A one-dimensional cluster ABC with contact forces

The real line holds one particle A of mass 5, one particle B of mass 1 and one particle C of mass 3. H = Σpᵢ²/2mᵢ + Σgᵢⱼδ(xᵢ − xⱼ) over three pairs (ħ = 1), where g(AB) = −2, g(AC) = −4 and g(BC) = 1. Is ABC stable, and where is the bottom E of its spectrum?

Decimal bounds, including those on the margin of stability, are rounded outwards (lower ones down, upper ones up). Percentages come from the printed bounds.

A pair of reduced mass μ has the cusp exp(−κ|x|), with κ = −μg: κ(AB) = 2 × 5/6 = 5/3, κ(AC) = 4 × 15/8 = 15/2 and κ(BC) = −1 × 3/4 = −3/4. So AB is bound at −½ × 5/3 × 2 = −5/3 and AC is bound at −½ × 15/2 × 4 = −15.

Hall–Post: the internal kinetic energy is the sum of the pairs' relative ones with weights (mᵢ + mⱼ)/9, and each weight divides that pair's energy. Dropping the BC repulsion leaves E ≥ −(5/3)/(2/3) − 15/(8/9) = −155/8 = −19.3750.

Barta: E is at least the least Hψ/ψ of any positive ψ. The product ψ of the three cusps cancels every δ, and decays in each gap at the rate a = Σκ of the pairs spanning it. With vᵢ = −∂ᵢ ln ψ/mᵢ, the three orderings up to reflection have
ordering | a | v | Hψ/ψ = −Σ½mv² | probability
ABC | 55/6, 27/4 | −11/6, 29/12, 9/4 | −605/72 − 841/288 − 243/32 = −227/12 | 11/202
ACB | 55/6, 11/12 | −11/6, 11/4, 11/12 | −605/72 − 363/32 − 121/288 = −121/6 | 81/202
BAC | 11/12, 27/4 | −11/12, −7/6, 9/4 | −121/288 − 245/72 − 243/32 = −137/12 | 55/101
The least value, in ACB, proves E ≥ −121/6 ≥ −20.1667. The probabilities go as 1/Πa, and averaging gives E ≤ −37169/2424 ≤ −15.3337.

The v need not be a gradient. Squaring ∂ᵢ + mᵢvᵢ proves E ≥ −max Σ½mv² whenever the separation speeds of two neighbours, before and after their exchange, add up to at least −2g: 4 for AB, 8 for AC and −2 for BC. The optimum rounds to this, with v reversed and negated in mirror images.
ordering | v | Σ½mv²
ABC | −1.66, 2.45, 1.96 | 15.65265
ACB | −1.62, 2.41, 0.9 | 15.67815
BAC | −1.23, −1.34, 2.63 | 15.6208
In BAC, for instance, BA has −0.11 + 4.11 = 4 with ABC and AC has 3.97 + 4.03 = 8 with BCA. Hence E ≥ −15.67815.

For an upper bound, let the rate in a gap depend freely on the two groups that it separates: a = 8.5 for A–BC, 1 for B–AC and 7.4 for C–AB.
ordering | probability, rounded to sum to 1 | v | Σ½mv² | contacts Σga
ABC | 0.0592 | −1.7, 1.1, 37/15 | 16.96 | −17 + 7.4 = −9.6
ACB | 0.4379 | −1.7, 2.5, 1 | 17.10 | −34 + 1 = −33
BAC | 0.5029 | −1, −1.28, 37/15 | 13.72 | −2 − 29.6 = −31.6
The unrounded entries give E ≤ −15.5183, and sums of 3, 8 and 24 such functions give −15.5504, −15.5801 and −15.5818 (0.57 s).

Against E ≤ −15.5818, relative gaps are 24% for Hall–Post, 29% for Barta and 0.43% for the unrounded v, whose bound is −15.6493 (10 ms). Dropping the BC repulsion lowers that to −16.766. Uncertified, the optimum's multipliers (and the trial state) give probability 0.471 (0.487) to BAC, 0.459 (0.451) to ACB and 0.070 (0.062) to ABC, while ⟨δ⟩ is 1.16 (1.08) for AB, 7.45 (7.47) for AC and 0.82 (0.85) for BC.

Thresholds are −15 for B + AC, −5/3 for C + AB and 0 for A + BC. So ABC is stable, by at least 0.5818 and at most 0.6493, against B + AC.